A particle in a polyiamond of 30 triangles

·· ▼A ▲B ·· ▲C ·· ▲D ·· ··
·· ▲E ▼F ▲G ▼H ▲I ▼J ▲K ▼L
·· ▼M ▲N ▼O ▲P ▼Q ▲R ▼S ▲T
▼U ▲V ▼W ▲X ▼Y ▲Z ▼a ·· ··
▲b ▼c ▲d ·· ·· ·· ·· ·· ··

These equilateral triangles of side 1 are joined along their common edges. Bound the lowest eigenvalue λ₁ of the continuum −∇² with hard walls. Where is the particle?

Bounds are rounded outwards (lower ones down, upper ones up), and the tabulated levels μ are rounded down. Gaps come from the printed bounds.

The area is 15√3/2, so Faber–Krahn gives λ₁ ≥ 1.398. Along the three lattice directions, chord lengths ℓ are at most (5, 4, 4) in G and O; (4, 4, 4) in P and Y; (5, 4, 3) in H, N and W. Each chord costs at least π²/ℓ², |∇ψ|² is 2/3 of the three squared derivatives' sum, and no triangle, listed or not, has a smaller Σ1/ℓ² than the first, so λ₁ ≥ (2π²/3)(1/25 + 1/16 + 1/16) ≥ 1.085.

Crouzeix–Raviart functions are linear on each triangle and match only at edge midpoints. Their lowest level μ obeys μu = 16u − 4s, where s sums u over the other edges of an edge's two triangles. By Collatz–Wielandt, the largest s/u for any positive u on the 34 inner edges bounds μ from below:

edge | u | s | s/u ≤
AB | 9 | 29 | 3.223
BF | 29 | 9 + 32 + 62 = 103 | 3.552
CH | 43 | 75 + 77 = 152 | 3.535
DJ | 33 | 69 + 48 = 117 | 3.546
EF | 32 | 29 + 21 + 62 = 112 | 3.500
EM | 21 | 32 + 43 = 75 | 3.572
FG | 62 | 29 + 32 + 75 + 86 = 222 | 3.581
GH | 75 | 43 + 62 + 86 + 77 = 268 | 3.574
GO | 86 | 62 + 75 + 77 + 93 = 307 | 3.570
HI | 77 | 43 + 75 + 69 + 89 = 276 | 3.585
IJ | 69 | 33 + 77 + 89 + 48 = 247 | 3.580
IQ | 89 | 77 + 69 + 94 + 79 = 319 | 3.585
JK | 48 | 33 + 69 + 26 + 44 = 172 | 3.584
KL | 26 | 48 + 44 = 92 | 3.539
KS | 44 | 48 + 26 + 55 + 28 = 157 | 3.569
MN | 43 | 21 + 77 + 54 = 152 | 3.535
NO | 77 | 86 + 43 + 54 + 93 = 276 | 3.585
NW | 54 | 43 + 77 + 35 + 37 = 192 | 3.556
OP | 93 | 86 + 77 + 94 + 76 = 333 | 3.581
PQ | 94 | 89 + 93 + 76 + 79 = 337 | 3.586
PY | 76 | 93 + 94 + 43 + 40 = 270 | 3.553
QR | 79 | 89 + 94 + 55 + 45 = 283 | 3.583
RS | 55 | 44 + 79 + 45 + 28 = 196 | 3.564
Ra | 45 | 79 + 55 + 24 = 158 | 3.512
ST | 28 | 44 + 55 = 99 | 3.536
UV | 15 | 35 + 18 = 53 | 3.534
VW | 35 | 54 + 15 + 18 + 37 = 124 | 3.543
Vc | 18 | 15 + 35 + 7 + 7 = 64 | 3.556
WX | 37 | 54 + 35 + 43 = 132 | 3.568
XY | 43 | 76 + 37 + 40 = 153 | 3.559
YZ | 40 | 76 + 43 + 24 = 143 | 3.575
Za | 24 | 45 + 40 = 85 | 3.542
bc | 7 | 18 + 7 = 25 | 3.572
cd | 7 | 18 + 7 = 25 | 3.572

So μ ≥ 16 − 4×337/94 = 78/47, from PQ. Liu's bound 1/λ₁ ≤ 1/μ + (0.1893h)² allows for what such functions miss on triangles of side h. With h = 1 it gives λ₁ ≥ 1.566. From above, take a continuous piecewise linear ψ with these values on the lattice with h = 1/2, where dots lie on the wall:

     ·   ·   ·       ·       ·
       ·   1   ·   ·   ·   ·   ·
         ·   3   ·   5   ·   3   ·   ·   ·
       ·   6   9  12  12  10   7   3   ·
     ·   5  12  17  19  17  13   7   ·
       ·   8  16  20  20  16   9   3   ·
 ·   ·   ·  10  15  17  15   9   ·   ·   ·
   ·   1   4   7   9   9   6   ·
     ·   1   ·   ·   ·   ·   ·
   ·   0   0   ·
 ·   ·   ·   ·   ·

With Σψ² = 4584 and Σψψ′ = 11896 over neighbouring pairs, λ₁ ≤ 32(13752 − 11896)/(13752 + 11896) ≤ 2.316. On finer meshes, the same two methods give:

h | edges | μ | lower | upper | gap/upper | time
1/2 | 158 | 1.950 | 1.916 | 2.308 | 17% | 10 ms
1/4 | 676 | 2.0409 | 2.031 | 2.176 | 6.7% | 30 ms
1/8 | 2792 | 2.0769 | 2.074 | 2.130 | 2.6% | 70 ms
1/16 | 11344 | 2.091 | 2.090 | 2.114 | 1.1% | 0.6 s (also bounding λ₂ to λ₅)

Given λ₂ ≥ 4.33 from the last mesh, Lehmann–Goerisch with 3457 quartic functions narrows this to 2.101915 ≤ λ₁ ≤ 2.102012.

From the largest down, the probabilities in the best trial state, and in brackets those of the Crouzeix–Raviart eigenvector at h = 1 (both uncertified), are P 14.9% (11.9%), Q 13.5% (11.9%), O 13.1% (11.1%), I 8.5% (9.7%), G 8.0% (8.5%), Y 6.2% (4.6%), R 5.9% (5.7%), N 5.7% (5.3%), H 5.1% (6.8%), W 2.5% (2.6%), J 2.5% (4.2%), S 2.1% (2.9%) and the other 18 together 12.0% (14.8%).